Enclosing the natural occupation numbers of pyrazolo[1,5-a]pyrimidine

Pyrazolo[1,5-a]pyrimidine, C₆H₅N₃, has the SMILES c1cnc2ccnn2c1, whose order numbers its heavy atoms. It is held planar, with these (y, z) in Å: C1 (−0.67, −1.97), C2 (0.76, −1.93), N3 (1.46, −0.82), C4 (0.78, 0.34), C5 (1.16, 1.68), C6 (−0.04, 2.40), N7 (−1.14, 1.62), N8 (−0.63, 0.37), C9 (−1.36, −0.78). Hydrogens lie on the outer bisectors, with C–H = 1.09 Å. Ĥ is the Coulomb Hamiltonian of 8 of its 10 valence π electrons (54 electrons in all are frozen) in 8 orbitals: π₂² π₃² π₄² π₅² of Hartree–Fock (RHF) in 6-31G, and the 4 virtual π combinations closest to the STO-3G space. Its rounded integrals define a finite-basis problem, not the continuum one. Energies are in mEh, with totals counted from E(RHF) = −393.234 Eh. The Fock levels are π₂ −515 (32% on N3), π₃ −457 (25% on C9), π₄ −358 (24% on C6), π₅ −308 (34% on C5), π₆ 149 (31% on C9), π₇ 187 (25% on C4), π₈ 319 (34% on C6) and π₉ 396 (21% on C4). Percentages are uncertified weights of orbitals on atoms and, below, of vectors in excitations i → a of the RHF determinant (only the largest are listed).

ψ is the lowest of 1764 ¹A′ states (in Cs), and n₁ ≥ … ≥ n₈ are the eigenvalues of its spin-summed one-electron density matrix. Given sharp floors L under its energy and β under the next level, bound them from the energies E and occupations of trial states φ: configuration interaction truncated by excitation rank. Bounds are rounded outwards. Widths are taken from the printed bounds; other table entries, intermediate steps and diagnostics use unrounded values.

As an exception, sums of occupations come from their rounded bounds. The margin (±) from Weyl's inequality is rounded up.

The second ¹A′ level (32% π₅ → π₇), rounded down, is β = 137. A verified Cholesky factorization of Ĥ − β plus a rank-one term proves that only ψ lies below it (this step needs the whole matrix, and is not timed below). A converged Temple bound gives L ≈ −89.860. By Eckart, the angle between φ and ψ has sin²θ ≤ (E − L)/(β − L). Half of any orbital's occupation is a probability, sin²α, and no measurement separates two states by more than their angle, so α moves by at most θ. By min–max this holds for each n_k.

CISDT lies 5.9433 above L, so θ ≤ arcsin √(5.9433/226.860) ≈ 0.1626. Its n₅ = 0.0716 has α = 0.1903, so ψ's lies between 2 sin²(0.1903 − θ) and 2 sin²(0.1903 + θ), in [0.001, 0.239]. Its n₄ = 1.9247 has α = 1.3755, so ψ's lies between 2 sin²(1.3755 − θ) and 2 sin²(1.3755 + θ), in [1.754, 1.998]. Weyl's inequality with the trace distance gives only n₅ = 0.0716 ± 0.324, which does not even prove it positive. The last column divides by the uncertified true n₅ = 0.0872.
φ | dimension | ms to find φ | E − L | θ ≤ | true θ (uncertified) | n₄ of φ | of ψ | n₅ of φ | of ψ | width/n₅
RHF | 1 | <0.1 | 89.9 | 0.681 | 0.35 | 2 | [1.207, 2] | 0 | [0, 0.793] | 9.1
CISD | 153 | 2 | 7.62 | 0.185 | 0.085 | 1.9292 | [1.733, 2] | 0.0674 | [0, 0.260] | 3.0
CISDT | 569 | 23 | 5.94 | 0.163 | 0.070 | 1.9247 | [1.754, 1.998] | 0.0716 | [0.001, 0.239] | 2.7
CISDTQ | 1195 | 180 | 0.229 | 0.0319 | 0.011 | 1.9094 | [1.881, 1.935] | 0.0863 | [0.062, 0.115] | 0.61
CISDTQ5 | 1611 | 390 | 0.138 | 0.0247 | 0.0080 | 1.9091 | [1.887, 1.929] | 0.0867 | [0.067, 0.108] | 0.47
CISDTQ56 | 1747 | 460 | 0.00165 | 0.00270 | 0.00074 | 1.9085 | [1.9062, 1.9108] | 0.0872 | [0.0850, 0.0895] | 0.052

With CISDTQ56's θ ≤ 0.00270:
occupation | φ's natural orbital | in φ | α | in ψ
n₁ | 52% π₃ | 1.9621 | 1.4327 | [1.9606, 1.9636]
n₂ | 70% π₂ | 1.9551 | 1.4204 | [1.9534, 1.9567]
n₃ | 87% π₄ | 1.9310 | 1.3840 | [1.9290, 1.9330]
n₄ | 75% π₅ | 1.9085 | 1.3552 | [1.9062, 1.9108]
n₅ | 99% π₆ | 0.0872 | 0.2104 | [0.0850, 0.0895]
n₆ | 98% π₇ | 0.0790 | 0.2001 | [0.0769, 0.0812]
n₇ | 98% π₈ | 0.0446 | 0.1498 | [0.0429, 0.0462]
n₈ | 99% π₉ | 0.0324 | 0.1277 | [0.0310, 0.0339]

The weak occupations, from n₅ on, add up to [0.235, 0.251], while 8 less the others gives [0.235, 0.251]. Between 0.02 and 1.98, a common rule for choosing active orbitals, lie n₁ to n₈, and provably no others. Lowering L by 0.1 would widen n₅ to [0.070, 0.106], by 1 to [0.041, 0.150] and by 10 to [0, 0.329].